Lowest level of a polyomino of 19 squares with attractive walls

· · · A · ·
· · B C · ·
· D E F G H
I J K L M N
O P · Q R ·
· S · · · ·

In the union of these 19 unit squares, a particle has the energy ∫|∇ψ|² + ∮αψ², so that ∂ψ/∂n + αψ = 0 on the boundary. Here α = −2 on every wall. Bound the lowest eigenvalue λ, in the continuum. How does λ respond to a change of one wall?

Bounds are rounded outwards (lower ones down, upper ones up). Gaps come from the printed bounds.

A constant ψ gives λ ≤ (−2×26)/19 = −52/19. Along a straight run of squares, the energy per unit probability is at least the lowest level of an interval with the same length and end coefficients.

direction | runs | length | α at the ends | level ≥
along x | A, S | 1 | −2, −2 | −5.757
along x | BC, OP, QR | 2 | −2, −2 | −4.266
along x | DEFGH | 5 | −2, −2 | −4.001
along x | IJKLMN | 6 | −2, −2 | −4.001
along y | ACFLQ | 5 | −2, −2 | −4.001
along y | BEK, GMR | 3 | −2, −2 | −4.039
along y | DJPS | 4 | −2, −2 | −4.006
along y | HN, IO | 2 | −2, −2 | −4.266

No square's two runs are cheaper than S's, so slicing gives λ ≥ −9.763.

From above, try a piecewise bilinear ψ with these corner values:

 ·  ·  ·  1  1  ·  ·
 ·  ·  0  0  0  ·  ·
 ·  0  0  0  0  0  0
 0  0  0  0  0  0  0
 0  0  0  0  0  0  0
 1  1  2  0  0  0  ·
 · 16 16  ·  ·  ·  ·

Summed over A to S, ∫|∇ψ|² = (6 + 0 + 0 + 0 + 0 + 0 + 0 + 0 + 0 + 0 + 0 + 0 + 0 + 0 + 6 + 16 + 0 + 0 + 1264)/6 = 646/3 and ∫ψ² = (12 + 0 + 0 + 0 + 0 + 0 + 0 + 0 + 0 + 0 + 0 + 0 + 0 + 0 + 12 + 28 + 0 + 0 + 3388)/36 = 860/9. The integral of ψ² is 1346/3 where α = −2. So λ ≤ −3069/430 ≤ −7.137.

Hersch's method gives each shared edge its own number p, and adds p∫ψ² over that edge to the energy on one side and −p∫ψ² on the other, which changes nothing in total. Each square then separates into intervals with these Robin coefficients at their ends (α at walls), and λ is at least the lowest square's level. The table gives each interval's two coefficients and its ground state, with rounded constants and coordinates measured within the square, and adds up the exact levels, each rounded down.

square | x ends: ground state | y ends: ground state | level ≥
A | (−2, −2): cosh(2.40x − 1.2) | (2.4, −2): sinh(1.99y + 1.2) | −5.757 − 3.973 = −9.730
B | (−2, −1.9): cosh(2.36(1−x) − 1.1) | (2.2, −2): sinh(2.00y + 1.5) | −5.570 − 3.986 = −9.556
C | (1.9, −2): cosh(2.00x + 1.8) | (3.4, −2.4): sinh(2.39y + 0.87) | −4.008 − 5.727 = −9.735
D | (−2, 0.4): cosh(2.05(1−x) + 0.20) | (−1.8, −2): cosh(2.32y − 1.0) | −4.185 − 5.406 = −9.591
E | (−0.4, −0.7): cosh(1.11x − 0.38) | (−2.7, −2.2): cosh(2.85(1−y) − 1.0) | −1.242 − 8.101 = −9.343
F | (0.7, 2.3): sin(1.46(1−x) + 0.56) | (−1.9, −3.4): cosh(3.43y − 0.63) | 2.117 − 11.733 = −9.616
G | (−2.3, 1.9): cosh(2.30(1−x) + 1.2) | (2.7, −2): sinh(1.99y + 0.94) | −5.311 − 3.955 = −9.266
H | (−1.9, −2): cosh(2.36x − 1.1) | (1.4, −2): cosh(2.01y + 0.86) | −5.570 − 4.052 = −9.622
I | (−2, −1.2): cosh(2.18(1−x) − 0.62) | (−1.4, −2): cosh(2.22y − 0.74) | −4.766 − 4.928 = −9.694
J | (1.2, 2.4): cos(1.62x − 0.64) | (−3.5, 1.8): cosh(3.50(1−y) + 0.57) | 2.613 − 12.265 = −9.652
K | (−2.4, 3.5): sinh(2.39(1−x) + 0.84) | (−2, 2.7): sinh(1.99(1−y) + 0.94) | −5.724 − 3.955 = −9.679
L | (−3.5, 1.4): cosh(3.50(1−x) + 0.42) | (1.9, 1.9): cos(1.69y − 0.84) | −12.270 + 2.851 = −9.419
M | (−1.4, 1.2): cosh(1.41(1−x) + 1.3) | (−1.3, −2.7): cosh(2.76y − 0.51) | −1.999 − 7.622 = −9.621
N | (−1.2, −2): cosh(2.18x − 0.62) | (−2, −1.4): cosh(2.22(1−y) − 0.74) | −4.766 − 4.928 = −9.694
O | (−2, −1.9): cosh(2.36(1−x) − 1.1) | (−2, 1.4): cosh(2.01(1−y) + 0.86) | −5.570 − 4.052 = −9.622
P | (1.9, −2): cosh(2.00x + 1.8) | (−2.4, 3.5): sinh(2.39(1−y) + 0.84) | −4.008 − 5.724 = −9.732
Q | (−2, 1.9): cosh(2.00(1−x) + 1.8) | (−2, −1.9): cosh(2.36(1−y) − 1.1) | −4.008 − 5.570 = −9.578
R | (−1.9, −2): cosh(2.36x − 1.1) | (−2, 1.3): cosh(2.02(1−y) + 0.77) | −5.570 − 4.062 = −9.632
S | (−2, −2): cosh(2.40x − 1.2) | (−2, 2.4): sinh(1.99(1−y) + 1.2) | −5.757 − 3.973 = −9.730

Hence λ ≥ −9.735, set by C. Subdividing tightens this. Each row below uses the optimal p on its grid for the lower bound, and Rayleigh–Ritz with piecewise biquadratic functions for the upper one. Graded parts grow as 1:3:5:… from both ends.

parts per side | numbers p | functions | lower | upper | gap/(−upper) | time
1 | 25 | 103 | −9.730 | −9.620 | 1.1% | 10 ms
2 equal | 126 | 357 | −9.712 | −9.690 | 0.23% | 30 ms
4 graded | 556 | 1321 | −9.7053 | −9.7005 | 0.049% | 80 ms
8 graded | 2328 | 5073 | −9.70340 | −9.70248 | 0.0095% | 0.3 s
16 graded | 9520 | 19873 | −9.70287 | −9.70264 | 0.0024% | 1.4 s

With a single wall changed, the same two methods give these enclosures of λ, for seven of the 20 walls.

wall | α | lower | upper
left of B | −2 → 0 | −9.704 | −9.702
top of GH | −2 → 0 | −9.704 | −9.702
bottom of O | −2 → 0 | −9.703 | −9.702
bottom of N | −2 → 0 | −9.704 | −9.702
left of D | −2 → 0 | −9.704 | −9.702
right of AC | −2 → 0 | −9.704 | −9.702
top of I | −2 → 0 | −9.703 | −9.702